Weighted clusters for a compass–Γ-type model on the bilayer kagome lattice, K = (−1, −1), Γ = 1

Spins 1/2 with Pauli matrices σ = (X, Y, Z) sit on the infinite bilayer kagome lattice. Its 2D cell has six sites (A1 to A6), and A2(0,−1) is A2 shifted by (0,−1) cells. Each cell's 15 bonds form two symmetry classes:
class 1, K₁ = −1: x-bonds A1–A2, A1–A2(0,−1), A1–A3, A1–A3(1,−1), A2–A3, A2–A3(1,0); y-bonds A4–A5, A4–A5(0,−1), A4–A6, A4–A6(1,−1), A5–A6, A5–A6(1,0) (in a layer, making separate nets)
class 2, K₂ = −1: z-bonds A1–A4, A2–A5, A3–A6 (rungs, making dimers)
H = Σ K σᵞᵢσᵞⱼ + Γ Σ (σᵅᵢσᵝⱼ + σᵝᵢσᵅⱼ) counts each bond once, with Γ = 1. Here γ is the bond's own axis, and α and β are the other two. Bound the ground-state energy per site, e.

Bounds are rounded outwards (lower ones down, upper ones up). Unless stated otherwise, gaps and percentages come from the printed numbers.

Let k₁, k₂ be the means of ⟨σᵞσᵞ⟩ over each class and g₁, g₂ those of ⟨σᵅσᵝ + σᵝσᵅ⟩ over each class. Then e = −2k₁ − 0.5 k₂ + 2g₁ + 0.5 g₂. A symmetry that permutes the bonds' axes permutes X, Y and Z with them, by a rotation that includes time reversal if the permutation is odd. One bond is diagonal in Bell states, with levels 1, 1, −3, 1. Term by term, e ≥ −(5/2) × 3 = −7.5000.

Any state bounds e from above. These repeat a unit along the given cell vectors, perhaps with commuting or disjoint gates on top, so that interval arithmetic can evaluate them on the infinite lattice.
optimized unit | repeated by | e ≤
six unentangled spins | (1,0) (0,1) | −2.5 + 10⁻⁶
six spins with 15 commuting gates exp(−iθSᶻSᶻ), one a bond, in local axes | (1,0) (0,1) | −3.0508
two 12-site clusters | (2,−4) (1,0) | −2.8896
two 12-site clusters joined by eight 3-site gates | (2,−4) (1,0) | −3.0671

For Anderson's cluster bound, spread one cell's total couplings, −12 for k₁, −3 for k₂, 12 for g₁ and 3 for g₂, over the matching terms in a cluster, to make an operator W. Averaged over its symmetry copies, ⟨W⟩ = 6e in the ground state, so e ≥ λ/6 for its lowest eigenvalue λ. The weights can be tuned, and other terms added with weights that cancel over equivalent places, since neither changes that average. These are five of 29 clusters tried with tuned weights, each the best trade-off of bound and simplicity in its size range, except II, picked as a weaker contrast:
I, A1 with four of its five neighbours: A1, A2(0,−1), A3(1,−1), A2, A4
II, a class-1 triangle with three of its nine neighbours: A1, A2, A3, A4, A5, A6
III, A1 with its five neighbours and one further site: A1, A2(0,−1), A3(1,−1), A2, A3, A4, A5(0,−1)
IV, a class-1 triangle with five of its nine neighbours: A1, A2, A3, A5, A4, A6, A1(0,1), A3(1,0)
V, a class-2 bond with its eight neighbours: A1, A4, A2, A3, A5, A6, A2(0,−1), A5(0,−1), A3(1,−1), A6(1,−1)

The table has certified lower bounds on e, with the number of free weights in brackets. The gap is from a row's best bound to the best trial state's energy, relative to that energy's magnitude, 3.0671.
cluster | sites | bonds by class | equal weights | tuned weights | added pair terms | added four-site terms | gap | seconds
I | 5 | 4+1 | −4.0156 | −3.7466 (6) | −3.5117 (63) | −3.5076 (144) | 14% | 0.8
II | 6 | 6+3 | −3.8245 | none free | none free | none free | 25% | <0.1
III | 7 | 7+2 | −3.7594 | −3.3811 (14) | −3.2357 (154) | not run | 5.5% | 11
IV | 8 | 9+3 | −3.6540 | −3.3505 (12) | −3.2251 (99) | not run | 5.2% | 8
V | 10 | 12+5 | −3.4896 | −3.2548 (4) | −3.2127 (26) | not run | 4.7% | 2
On V, tuned weights close 56% of the gap from −3.4896 and added pair terms 10%. The 5 sites of I beat the 6 of II by 0.3169.

Number the sites of V from 1 to 10. Each row's terms share its weight evenly.
for | terms | equal weight | mean in a ground state of that W | tuned weight
k₁ | 1–3, 1–4, 1–7, 1–9, 2–5, 2–6, 2–8, 2–10 | −8 | 0.645 | −14.9
k₁ | 3–4, 5–6, 7–9, 8–10 | −4 | 0.814 | 2.9
k₂ | 1–2 | −0.6 | 0.130 | −2.1
k₂ | 3–5, 4–6, 7–8, 9–10 | −2.4 | 0.177 | −0.9
g₁ | 1–3, 1–4, 1–7, 1–9, 2–5, 2–6, 2–8, 2–10 | 8 | −0.670 | 10.2
g₁ | 3–4, 5–6, 7–9, 8–10 | 4 | −1.126 | 1.8
g₂ | 1–2 | 0.6 | −0.663 | 2.3
g₂ | 3–5, 4–6, 7–8, 9–10 | 2.4 | −0.730 | 0.7
Equal weights let g₁ be −1.126 on 3–4 but −0.670 on the equivalent 1–3. Tuning gives these two terms the weights 0.45 and 1.3, and both means become −0.697 in a mixture of the tuned W's lowest states. With these rounded weights, interval Cholesky factorization proves W ≥ −19.5295, so e ≥ −3.2550. The table's −3.2548 comes from a separate certificate, with the weights tuned to seven decimals.

That optimum still tells apart operators that the lattice makes equivalent. Added terms equalize the sets (a), (b) and (c) in turn, each the best of up to four tried, using four of the 22 further free weights.
set | added terms | mean just before its turn | weight
(a) | Y₁X₂ | −0.174 | −2.04
(a) | Y₃X₅, Y₄X₆, Y₇X₈, Y₉X₁₀ | −0.095 | 2.04
(b) | X₁Y₅, X₁Y₆, X₁Y₈, X₁Y₁₀, Y₂X₃, Y₂X₄, Y₂X₇, Y₂X₉ | −0.529 | 2.49
(b) | X₃Y₆, X₄Y₅, X₇Y₁₀, Y₈X₉ | −0.561 | −2.49
(c) | X₂Z₃, X₂Z₄, X₂Z₇, X₂Z₉, Y₁Z₅, Y₁Z₆, Y₁Z₈, Y₁Z₁₀ | −0.013 | −0.84
(c) | Z₁X₅, Z₁X₆, Z₁X₈, Z₁X₁₀, Z₂Y₃, Z₂Y₄, Z₂Y₇, Z₂Y₉ | 0.013 | 0.84
(c) | Z₄X₅, Z₃X₆, X₈Z₉, Z₇X₁₀, Y₃Z₆, Y₄Z₅, Y₇Z₁₀, Z₈Y₉ | 0.001 | 0
The eight earlier weights are now −11.62, −0.38, −1.74, −1.26, 11.7, 0.3, 3.78, −0.78. With this rounding, W ≥ −19.3416, so e ≥ −3.2236, a gain of 0.0314. With unrounded weights, the three steps bring 71%, 24% and 6% of the gain (101% in all, owing to rounding). The table's −3.2127 comes from a separate certificate, with all 26 free weights tuned to seven decimals.

The best lower bound is the table's entry for V with added pair terms, whose certificate isn't printed. So −3.2127 ≤ e ≤ −3.0671, which is 0.5671 to 0.7127 below the unentangled state's −2.5.
uncertified mean | optimum of cluster V | best trial state | difference × coefficient in e
k₁ | 0.7015 | 0.8147 | −0.2264
k₂ | 0.1815 | 0.1919 | −0.0052
g₁ | −0.6654 | −0.4213 | 0.4882
g₂ | −0.7763 | −0.9985 | −0.1111
The last column adds up to 0.1455, which differs from cluster V's gap of 0.1456 owing to rounding.

Retuning cluster IV, without added terms, at other values of Γ gives these bounds, beside its uncertified means:
Γ | e ≥ | k₁ | k₂ | g₁ | g₂
0.25 | −2.2252 | 0.95 | 0.17 | −0.22 | −1.09
0.5 | −2.5223 | 0.86 | 0.24 | −0.44 | −0.99
0.75 | −2.9054 | 0.76 | 0.28 | −0.62 | −0.85
1.25 | −3.8500 | 0.59 | 0.13 | −0.84 | −0.80
1.5 | −4.3882 | 0.52 | 0.06 | −0.91 | −0.78
2 | −5.5341 | 0.42 | −0.04 | −0.99 | −0.73
Used as a trial state at another Γ, the original ground state has energy e + (2g₁ + 0.5 g₂)(Γ − 1), which can't be below that row's bound. Since e ≤ −3.0671, Γ = 2 gives 2g₁ + 0.5 g₂ ≥ (−5.5341 + 3.0671)/1 ≥ −2.467 and Γ = 0.25 gives 2g₁ + 0.5 g₂ ≤ (−2.2252 + 3.0671)/(−0.75) ≤ −1.122.